Pairing of 16 active spin-½ fermions in an evenly spaced ladder of 6-fold levels: quasi-spin bounds

The model keeps four levels at ε = 0, 1, 2, 3 (in model units), with room for 3, 3, 3, 3 time-reversed pairs. Of the 16 spin-½ fermions, two in level 3 stay unpaired (seniority 2), and their fixed energy 4 is left out. With p_j pairs in level j, and S₊ = Σ S_j₊ creating a pair in any state,
H = 2 p₂ + 4 p₃ + 6 p₄ − G S₊S₋, G = 0.8.
Bound the lowest energy E in this sector.

Bounds are rounded outwards (lower ones down, upper ones up), and the terms that go into them to the safe side. Gaps come from the printed numbers, unless stated otherwise.

Blocking leaves Ω = 3, 3, 1, 3 places for 7 pairs. The levels are quasi-spins 3/2, 3/2, 1/2, 3/2, with S_j₊S_j₋ = p_j(Ω_j − p_j + 1). The Fermi sea p = (3, 3, 1, 0) gives E ≤ 10 − 0.8·(3·1 + 3·1 + 1·1) = 4.4. The total quasi-spin is ≤ 5, so its Casimir gives S₊S₋ ≤ 7·4 = 28 and E ≥ 10 − 0.8·28 = −12.4. The state φ that attains 28 fills each level to 7/10, and has energy (7/10)·28 − 22.4 ≤ −2.80.

Pair vibrations (RPA). Close the lowest three levels, with seven pairs and energy 10. Let b = S_j₋/√Ω_j above and S_j₊/√Ω_j below. Then b†b is at most the number of excitations and [b, b†] ≤ 1, so Bogoliubov's sum of squares for true bosons, if stable, still bounds H from below. Give the bosons the coupling 0.18, and bound the other 0.62 of G by the Casimir. The modes solve
3/z + 3/(z − 2) + 1/(z − 4) + 3/(6 − z) = 1/0.18.
At z = 4.637 the left side is at most 0.64698 + 1.13766 + 1.56986 + 2.20103 < 1/0.18, so this chemical potential is stable, and the roots below that are ≤ 0.418, 2.698 and 4.637. Their shifts from the closed levels give the zero-point energy, so E ≥ 10 − (0.418 − 0) − (2.698 − 2) − (4.637 − 4) − 0.62·28 ≥ −9.12.

Schur complement. The state φ draws 7 of 10 places without replacement, so its energy variance is (7·3/9)·[136/10 − (28/10)²] ≤ 13.44. Orthogonal to φ the quasi-spin is ≤ 4, so S₊S₋ ≤ 6·3 and H ≥ 10 − 0.8·18 = −4.4. The lower root of (−2.8 − E)(−4.4 − E) = 13.44 gives E ≥ −7.36.

Two-level pieces. Write H as a sum of three pieces, each with one step of the spectrum and a share of G, so that E is at least the sum of their minima. With q pairs above level k, a piece is tridiagonal in q, for two quasi-spins that Perron–Frobenius makes maximal.
k | piece | quasi-spins | q | lowest ≥
1 | 2 q − 0.2 S₊S₋ | 3/2, 7/2 | 4 to 7 | 3.449
2 | 2 q − 0.296 S₊S₋ | 3, 2 | 1 to 4 | −3.479
3 | 2 q − 0.304 S₊S₋ | 7/2, 3/2 | 0 to 3 | −5.031
Piece 1 has diagonal (4.2, 6.2, 9, 12.6) and off-diagonal −0.2·(√45, √48, √21). Shifted by −3.449, its pivots are 0.751, 0.354, 0.130, 2.7 > 0.
Piece 2 has diagonal (−0.96, −0.736, 0.672, 3.264) and off-diagonal −0.296·(6, √60, √48). Shifted by 3.479, its pivots are 2.52, 1.49, 0.625, 0.012 > 0.
Piece 3 has diagonal (−2.128, −2.56, −1.776, 0.224) and off-diagonal −0.304·(√21, √48, √45). Shifted by 5.031, its pivots are 2.90, 1.80, 0.794, 0.017 > 0.
Summing all three, E ≥ −5.07.

Barta. No off-diagonal element of H is positive, so E is at least the least local energy Hψ/ψ of any ψ > 0. With the amplitude Π x_j^p_j on each placement of the 7 pairs, Hψ/ψ = Σ 2ε_j p_j − G[7 + (Σ p_j/x_j)(Σ (Ω_j − p_j) x_j)]. For x = 1, 0.826, 0.66, 0.479, the five lowest of the 16 fillings p and the highest are
(0, 3, 1, 3): 28 − 0.8·(7 + 11.4102·3) ≥ −4.985
(3, 1, 0, 3): 20 − 0.8·(7 + 10.4738·2.312) ≥ −4.973
(3, 0, 1, 3): 22 − 0.8·(7 + 10.7782·2.478) ≥ −4.967
(3, 3, 1, 0): 10 − 0.8·(7 + 8.14712·1.437) ≥ −4.966
(1, 2, 1, 3): 26 − 0.8·(7 + 11.19951·2.826) ≥ −4.920
(2, 3, 1, 1): 16 − 0.8·(7 + 9.2348·1.958) ≥ −4.066
So E ≥ −4.985.

The projected BCS state (S₁₊ + 0.8 S₂₊ + 0.62 S₃₊ + 0.47 S₄₊)⁷|blocked⟩/7! has a squared norm of about 1.56, the t⁷ coefficient of (1 + t)³ (1 + 0.64 t)³ (1 + 0.3844 t) (1 + 0.2209 t)³. It has ⟨p⟩ ≈ 2.53, 2.31, 0.654, 1.50 and, from unrounded values, Σ 2ε_j⟨p_j⟩ ≤ 16.24853 and ⟨S₊S₋⟩ ≥ 25.93786, so E ≤ 16.24853 − 0.8·25.93786 ≤ −4.5017. Barta's least and greatest local energies Hψ/ψ for a converged ψ > 0 (16 components, 10 ms) give −4.5057 ≤ E ≤ −4.5056, with ⟨p⟩ ≈ 2.54, 2.32, 0.656, 1.49. That upper bound is a gain of 8.9056 on the sea, of which this projected state misses 0.044%.

The column G = 0.8 gives the gap from each lower bound above to −4.5056, as a share of that gain. The other two use their own gains, and retuned, unrounded bounds.
method | G = 0.2 | G = 0.8 | G = 3.2 | time
Casimir | 1109% | 89% | 16% | <1 ms
bosons | 162% | 52% | 10% | 70 ms
Schur | 959% | 32% | 0.28% | <1 ms
two-level pieces | 93% | 6.3% | 0.27% | 20 ms
Barta | 101% | 5.4% | 0.20% | 20 ms